Bottom of the lowest band, from local energies, in a body-centred tetragonal lattice with space group I4₁22

A particle in the infinite continuum has H = −∇² + V, where

V = 0.3 C₁ + 0.5 C₂
C₁ = cos x cos z + cos x sin z + cos y cos z − cos y sin z
C₂ = sin x sin y

The coordinates are the phases bᵢ·r of the conventional cell's reciprocal basis, so ∇² = ∂x² + ∂y² + 0.75∂z², with energies in units of ħ²b₁²/2m. Reciprocal vectors G = (h, j, l) have integer entries with h + j + l even, and |G|² = h² + j² + 0.75l². Bound the least energy E₀, which is measured from V's mean.

Bounds are rounded outwards (lower ones down, upper ones up). Percentages come from the printed numbers.

Term by term V ≥ −(0.3×4 + 0.5×1) = −1.7, and subdividing the cell proves V ≥ v = −0.681. To improve on E₀ ≥ −0.681, write H = (∇ + ∇S)†·(∇ + ∇S) + ε, with S real and periodic. Here ε = V + ∇²S − |∇S|² is the local energy of exp(−S). The first term is nonnegative and annihilates exp(−S), so min ε ≤ E₀ ≤ max ε (Barta).

Build S from C₁ and C₂. Each symmetrized wave C below has −∇²C = tC, so its coefficient in ∇Cᵢ·∇Cⱼ is that in CᵢCⱼ times (tᵢ + tⱼ − t)/2.

wave | t | size at most
C₁ | 1.75 | 4
C₂ | 2 | 1
C₃ = cos 2x + cos 2y | 4 | 2
C₄ = cos x cos y cos 2z | 5 | 1
C₅ = cos(2x + y) cos z − cos(2x − y) sin z + cos(x + 2y) cos z + cos(x − 2y) sin z | 5.75 | 4
C₆ = cos(2x + y) sin z − cos(2x − y) cos z − cos(x + 2y) sin z − cos(x − 2y) cos z | 5.75 | 4
C₇ = cos 2x sin 2z − cos 2y sin 2z | 7 | 2
C₈ = cos 2x cos 2y | 8 | 1

C₁² = 1 + (1/2) C₃ + 2 C₄ + (1/2) C₇, so |∇C₁|² = 7/4 − (1/8) C₃ − (3/2) C₄ − (7/8) C₇
C₁C₂ = −(1/4) C₅ − (1/4) C₆, so ∇C₁·∇C₂ = (1/4) C₅ + (1/4) C₆
C₂² = 1/4 − (1/4) C₃ + (1/4) C₈, so |∇C₂|² = 1/2 − (1/2) C₈

For S = s₁C₁ + s₂C₂, ε has mean −1.75 s₁² − 0.5 s₂², and its terms include C₁ times 0.3 − 1.75 s₁ and C₂ times 0.5 − 2 s₂.

The coefficients 6/35 and 0.25 would make ∇²S cancel V. Tuned for a term-by-term estimate, S = 0.17 C₁ + 0.25 C₂ gives
ε = −0.081825 + 0.0025 C₁ + 0.0036125 C₃ + 0.04335 C₄ − 0.02125 C₅ − 0.02125 C₆ + 0.0252875 C₇ + 0.03125 C₈.
The waves add up to at most 0.31240 in size, so E₀ ≥ −0.3943.

Tuned for the true minimum, S = 0.15 C₁ + 0.22 C₂ gives
ε = −0.063575 + 0.0375 C₁ + 0.06 C₂ + 0.0028125 C₃ + 0.03375 C₄ − 0.0165 C₅ − 0.0165 C₆ + 0.0196875 C₇ + 0.0242 C₈.
Subdivision proves −0.1409 ≤ ε ≤ 0.084 everywhere.

Since min ε is concave in S, it can be maximized numerically, and then proved by subdivision. The listed waves join S in order of their terms' sizes in the last ε above. The shortfall is measured from the upper end of −0.080062 ≤ E₀ ≤ −0.080061, which Ritz's method and a Schur complement give in 667 fully symmetric functions (the ground state is positive, so it has that symmetry).

waves in S | rounded coefficients of C₁, C₂ | E₀ ≥ | relative shortfall | time
C₁ and C₂ | 0.15, 0.22 | −0.1407 | 76% | 0.1 s
+ C₅, C₆ | 0.15, 0.21 | −0.1397 | 74% (little gain) | 0.5 s
+ C₃, C₄, C₇, C₈ | 0.17, 0.24 | −0.0863 | 7.8% | 0.5 s
+ 8 more from the previous row's ε | 0.17, 0.25 | −0.0827 | 3.3% | 0.7 s
+ 16 more from the previous row's ε | 0.17, 0.25 | −0.08045 | 0.49% | 1.3 s

Second-order perturbation theory gives −0.3²×1/1.75 − 0.5²×(1/4)/2 ≈ −0.08268, which is provably too low, by about 3.3% of |E₀|.

Scale V by λ, and compare the first row's bound and relative shortfall with those of the Schur complement on the 3 functions of least t, which lowers λV among the rest to a floor proved afresh for each λ. Barta's bounds use the unrounded coefficients.

λ | E₀ at most | floor of λV | rounded coefficients in S | Barta | Schur
0.25 | −0.00515648 | −0.171 | 0.042, 0.062 | −0.01020 (98%) | −0.00515660 (0.0023%)
1 | −0.080061 | −0.681 | 0.15, 0.22 | −0.1407 (76%) | −0.08018 (0.15%)
4 | −0.965 | −2.73 | 0.39, 0.59 | −1.255 (30%) | −1.019 (5.6%)
16 | −6.72 | −10.9 | 0.86, 1.4 | −7.48 (11%) | −9.47 (41%)

Barta's bound is the higher only at λ = 16.